⁴³Sc in the f7/2–p3/2–p1/2–f5/2 shell model with pairing and quadrupole forces, spin 1/2

⁴³Sc is modelled as one proton and two neutrons outside an inert ⁴⁰Ca core, in the finite basis of the orbits 0f7/2, 1p3/2, 1p1/2 and 0f5/2 at ε = 0, 2.1, 4 and 6.5 MeV. They interact only through isovector pairing of time-reversed states, with G = 0.4 MeV (so that a J = 0 pair in one orbit gains (j + ½)G), and the force −0.06 MeV·(r₁r₂/b²)² P₂(cos θ₁₂) between distinct nucleons, for oscillator orbitals of length b. Bound E, the lowest of the 42 levels with spin I = 1/2.

After allowing for any numerical error, bounds are rounded outwards (lower ones down, upper ones up). Gaps come from the printed numbers, and each set of other percentages is rounded to sum to 100%, counting any unlisted rest.

Some diagonal elements of the interaction V, in MeV:
f7/2–f7/2, J = 0…7: −1.89, −0.23, −0.14, −0.01, 0.10, 0.15, 0.10, −0.14
f7/2–p3/2, J = 2…5: −0.17, 0.03, 0.24, −0.30 (T = 0) and −0.18, 0.09, 0.06, 0.14 (T = 1)
p3/2–p3/2, J = 0…3: −1.04, −0.05, 0.15, −0.05
Between J = 0 pairs in f7/2, p3/2, p1/2, f5/2, V ≈ [−1.89, −1.44, −0.80, −1.43; −1.44, −1.04, −0.91, −1.04; −0.80, −0.91, −0.40, −0.98; −1.43, −1.04, −0.98, −1.48].

Average over all determinants of protons (f7/2)¹, neutrons (f7/2)². Pair counts times means of the unrounded V, isospin 0 then 1, are (9/8)·(−0.032) + 1.875·(−0.016) for f7/2–f7/2. With Σε = 0, this centroid, taken without regard to spin, is −0.07.

H is the sum over 3 pairs of V + (ε₁ + ε₂)/2, whose lowest eigenvalues, with their (J, T), are at least −3.098 (0, 1), −0.270 (1, 0), −0.171 (2, 1) and −0.136 (7, 0). So E ≥ 3·(−3.098) ≥ −9.30.

Minimizing ⟨H⟩ over two-body density matrices that obey necessary conditions gives a lower bound. Coupled to good angular momentum, the matrix has 195 entries, with ⟨I²⟩ = 3/4 and ⟨T²⟩ ≥ 3/4. D, Q and G require ⟨O†O⟩ ≥ 0 for O = aa, a†a† and a†a, and T1 and T2 require ⟨O†O + OO†⟩ ≥ 0 for a†a†a† and a†a†a, in blocks labelled by the rank and isospin of O. Where a row's optimum clearly violates a block not yet imposed, one is named.
conditions | blocks, largest size | E ≥ | gap | violated eigenvalue | time
D | 14, 8 | −7.14 | 151% | G(1, 0): −0.058 | 80 ms
DQ | 28, 8 | −7.14 | 151% | G(1, 0): −0.058 | 0.2 s
DG | 30, 13 | −4.48 | 95% | T2(7/2, 1/2): −0.0070 | 0.3 s
DQG | 44, 13 | −4.48 | 95% | T2(7/2, 1/2): −0.0070 | 0.4 s
+T1 | 63, 61 | −4.48 | 95% | T2(7/2, 1/2): −0.0070 | 3 s
+T2 | 84, 183 | −4.32 | 91% | – | 51 s
From above, diagonalization (472 states, 0.1 s) gives −0.05. So −4.32 ≤ E ≤ −0.05 MeV, with the lower bound from the +T2 row, whose own certificate isn't printed. Gaps to that upper bound are shares of 4.68 MeV, the depth of V's lowest eigenvalue.

In the trial state, the DQG certificate's squares make up its gap of 4.43 MeV (G 87%, D 13%). Of its 16 G blocks, these matter most. Listed, from unrounded values, are the lowest eigenvalue at the DQ optimum, the MeV lost if the block is dropped, its squares' value in the trial state, and the main transitions in its leading square.
block | eigenvalue | loss | value | transitions
(7, 0) | −0.05 | 0.097 | 0.86 | 100% f7/2→f7/2
(5, 0) | −0.06 | 0.083 | 0.81 | 75% f5/2→f7/2, 19% f5/2→f5/2
(3, 0) | −0.06 | 0.082 | 1.42 | 34% f5/2→f7/2, 24% f5/2→p1/2, 10% p1/2→f5/2
(2, 0) | −0.06 | 0.020 | 0.19 | 59% p3/2→f7/2, 15% f7/2→p3/2, 15% f5/2→f7/2
(4, 0) | −0.06 | 0.015 | 0.42 | 84% f5/2→f7/2, 7% p1/2→f7/2, 5% p3/2→f7/2
(1, 0) | −0.06 | 0.013 | 0.05 | 64% f5/2→f5/2, 15% p3/2→p3/2, 7% p1/2→p3/2

The orbits' occupations (uncertified), and the number of pairs in the fullest J = 0 isotriplet:
optimum | f7/2 | p3/2 | p1/2 | f5/2 | pairs
DQ | 2.30 | 0.46 | 0.11 | 0.13 | 2.29
DQG | 2.62 | 0.29 | 0.04 | 0.05 | 1.59
+T1 | 2.62 | 0.29 | 0.04 | 0.05 | 1.59
+T2 | 2.66 | 0.26 | 0.04 | 0.05 | 1.58
diagonalization | 2.90 | 0.09 | 0.005 | <0.001 | 0.004

With ⟨H⟩ ≤ −0.05 added, the last rung proves that the lowest state has, on average, 0.63 to 3.00 nucleons in f7/2, 0.00 to 2.23 in p3/2, 0.00 to 1.15 in p1/2 and 0.00 to 0.92 in f5/2.